Weighted clusters for a compass–Γ-type model on a bond-depleted square lattice, K = (1, 1, 1), Γ = −0.3

Spins 1/2 with Pauli matrices σ = (X, Y, Z) sit on an infinite square lattice with 1/4 of its bonds removed. Its 2D cell has eight sites (A1, A2, B1, B2, C1, C2, D1, D2), and B2(0,1) is B2 shifted by (0,1) cells. Each cell's twelve bonds form three symmetry classes:
class 1, K₁ = 1: x-bonds A1–B1, A2–B2(0,1); y-bonds A1–B2, A2–B1 (making chains)
class 2, K₂ = 1: x-bonds B1–C2(0,1), B2–C1; y-bonds B1–C1, B2–C2 (making chains)
class 3, K₃ = 1: x-bonds A1–D1, A2–D2; y-bonds A1–D2(−1,0), A2–D1(1,1) (making chains)
H = Σ K σᵞᵢσᵞⱼ + Γ Σ (σᵅᵢσᵝⱼ + σᵝᵢσᵅⱼ) counts each bond once, with Γ = −0.3. Here γ is the bond's own axis, and α and β are the other two. Bound the ground-state energy per site, e.

Bounds are rounded outwards (lower ones down, upper ones up). Unless stated otherwise, gaps and percentages come from the printed numbers.

Let k₁, k₂, k₃ be the means of ⟨σᵞσᵞ⟩ over each class and g₁, g₂, g₃ those of ⟨σᵅσᵝ + σᵝσᵅ⟩ over each class. Then e = 0.5 k₁ + 0.5 k₂ + 0.5 k₃ − 0.15 g₁ − 0.15 g₂ − 0.15 g₃. A symmetry that permutes the bonds' axes permutes X, Y and Z with them, by a rotation that includes time reversal if the permutation is odd. One bond is diagonal in Bell states, with levels −1, −1, 1.6, 0.4. Term by term, e ≥ −(3/2) × 1 = −1.5000.

Any state bounds e from above. These repeat a unit along the given cell vectors, perhaps with commuting or disjoint gates on top, so that interval arithmetic can evaluate them on the infinite lattice.
optimized unit | repeated by | e ≤
eight unentangled spins | (1,0) (0,1) | −0.8668
eight spins with 12 commuting gates exp(−iθSᶻSᶻ), one a bond, in local axes | (1,0) (0,1) | −0.9163
one 16-site cluster | (1,0) (0,2) | −0.9195
one 16-site cluster joined by four 4-site gates | (1,0) (0,2) | −0.9296

For Anderson's cluster bound, spread one cell's total couplings, 4 for k₁, 4 for k₂, 4 for k₃, −1.2 for g₁, −1.2 for g₂ and −1.2 for g₃, over the matching terms in a cluster, to make an operator W. Averaged over its symmetry copies, ⟨W⟩ = 8e in the ground state, so e ≥ λ/8 for its lowest eigenvalue λ. The weights can be tuned, and other terms added with weights that cancel over equivalent places, since neither changes that average. These are four of 28 clusters tried with tuned weights, each the best trade-off of bound and simplicity in its size range, except II, picked as a weaker contrast:
I, A1 with its four neighbours and one further site: A1, B1, B2, C1, D1, D2(−1,0)
II, D1 with its two neighbours and four further sites: D1, A1, A2(−1,−1), B2, B2(−1,0), C2, C1(−1,0)
III, A1 with its four neighbours and three further sites: A1, B1, B2, C1, D1, D2(−1,0), A2(−1,0), A2(−1,−1)
IV, A1 with its four neighbours and five further sites: A1, B1, B2, C1, D1, D2(−1,0), C2, C2(0,1), A2(−1,0), A2(−1,−1)

The table has certified lower bounds on e, with the number of free weights in brackets. The gap is from a row's best bound to the best trial state's energy, relative to that energy's magnitude, 0.9296.
cluster | sites | bonds by class | equal weights | tuned weights | added pair terms | gap | seconds
I | 6 | 2+2+2 | −1.0353 | none free | none free | 11% | <0.1
II | 7 | 2+2+2 | −1.2356 | none free | −1.2136 (4) | 31% | 0.2
III | 8 | 2+2+4 | −1.0466 | −1.0067 (2) | −0.9990 (13) | 7.5% | 0.7
IV | 10 | 2+4+4 | −1.0566 | −0.9938 (4) | −0.9806 (30) | 5.5% | 12
On IV, tuned weights close 49% of the gap from −1.0566 and added pair terms 10%. The 6 sites of I beat the 7 of II by 0.1783.

Number the sites of IV from 1 to 10. Each row's terms share its weight evenly.
for | terms | equal weight | mean in a ground state of that W | tuned weight
k₁ | 1–2, 1–3 | 4 | −0.668 | 4
k₂ | 2–4, 3–4 | 2 | −0.334 | 3.5
k₂ | 2–8, 3–7 | 2 | −0.902 | 0.5
k₃ | 1–5, 1–6 | 2 | −0.514 | 3.1
k₃ | 5–10, 6–9 | 2 | −0.749 | 0.9
g₁ | 1–2, 1–3 | −1.2 | 0.130 | −1.2
g₂ | 2–4, 3–4 | −0.6 | 0.590 | −1
g₂ | 2–8, 3–7 | −0.6 | 0.060 | −0.2
g₃ | 1–5, 1–6 | −0.6 | 0.152 | −1.1
g₃ | 5–10, 6–9 | −0.6 | 0.245 | −0.1
Equal weights let k₂ be −0.902 on 2–8 but −0.334 on the equivalent 2–4. Tuning gives these two terms the weights 0.25 and 1.8, and both means become −0.583 in a mixture of the tuned W's lowest states. With these rounded weights, interval Cholesky factorization proves W ≥ −7.9515, so e ≥ −0.9940. The table's −0.9938 comes from a separate certificate, with the weights tuned to seven decimals.

That optimum still tells apart operators that the lattice makes equivalent. Added terms equalize the sets (a), (b) and (c) in turn, each the best of up to four tried, using three of the 26 further free weights.
set | added terms | mean just before its turn | weight
(a) | Z₁X₆, Z₁Y₅ | 0.039 | −0.16
(a) | X₅Z₁₀, Y₆Z₉ | 0.511 | 0.16
(b) | Z₂Z₄, Z₃Z₄ | −0.393 | −0.18
(b) | Z₂Z₈, Z₃Z₇ | −0.094 | 0.18
(c) | Z₁Z₅, Z₁Z₆ | −0.083 | 0.03
(c) | Z₆Z₉, Z₅Z₁₀ | −0.393 | −0.03
The ten earlier weights are now 4, 3.53, 0.47, 2.99, 1.01, −1.2, −1.12, −0.08, −0.71, −0.49. With this rounding, W ≥ −7.8810, so e ≥ −0.9852, a gain of 0.0088. With unrounded weights, the three steps bring 43%, 51% and 6% of the gain. The table's −0.9806 comes from a separate certificate, with all 30 free weights tuned to seven decimals.

The best lower bound is the table's entry for IV with added pair terms, whose certificate isn't printed. So −0.9806 ≤ e ≤ −0.9296, which is 0.0628 to 0.1138 below the unentangled state's −0.8668. Diagonalizing 16 sites with periods (1,1) (1,−1) gives an uncertified −0.9402.
uncertified mean | optimum of cluster IV | best trial state | difference × coefficient in e
k₁ | −0.6132 | −0.4998 | 0.0567
k₂ | −0.5851 | −0.5393 | 0.0229
k₃ | −0.5812 | −0.5255 | 0.0279
g₁ | 0.1620 | 0.3277 | −0.0249
g₂ | 0.2074 | 0.3208 | −0.0170
g₃ | 0.2359 | 0.3335 | −0.0146
The last column adds up to 0.0510, which is cluster IV's gap.

Retuning cluster III, without added terms, at other values of Γ gives these bounds, beside some of its uncertified means:
Γ | e ≥ | g₁ | g₂ | g₃
−0.9 | −1.4027 | 0.63 | 0.63 | 0.62
−0.7 | −1.2280 | 0.53 | 0.54 | 0.52
−0.5 | −1.0916 | 0.36 | 0.37 | 0.38
−0.1 | −0.9656 | 0.05 | 0.05 | 0.15
0.1 | −0.9656 | −0.05 | −0.05 | −0.15
0.5 | −1.0916 | −0.36 | −0.37 | −0.38
Used as a trial state at another Γ, the original ground state has energy e + (0.5 g₁ + 0.5 g₂ + 0.5 g₃)(Γ + 0.3), which can't be below that row's bound. Since e ≤ −0.9296, Γ = 0.1 gives 0.5 g₁ + 0.5 g₂ + 0.5 g₃ ≥ (−0.9656 + 0.9296)/0.4 ≥ −0.090 and Γ = −0.7 gives 0.5 g₁ + 0.5 g₂ + 0.5 g₃ ≤ (−1.2280 + 0.9296)/(−0.4) ≤ 0.746.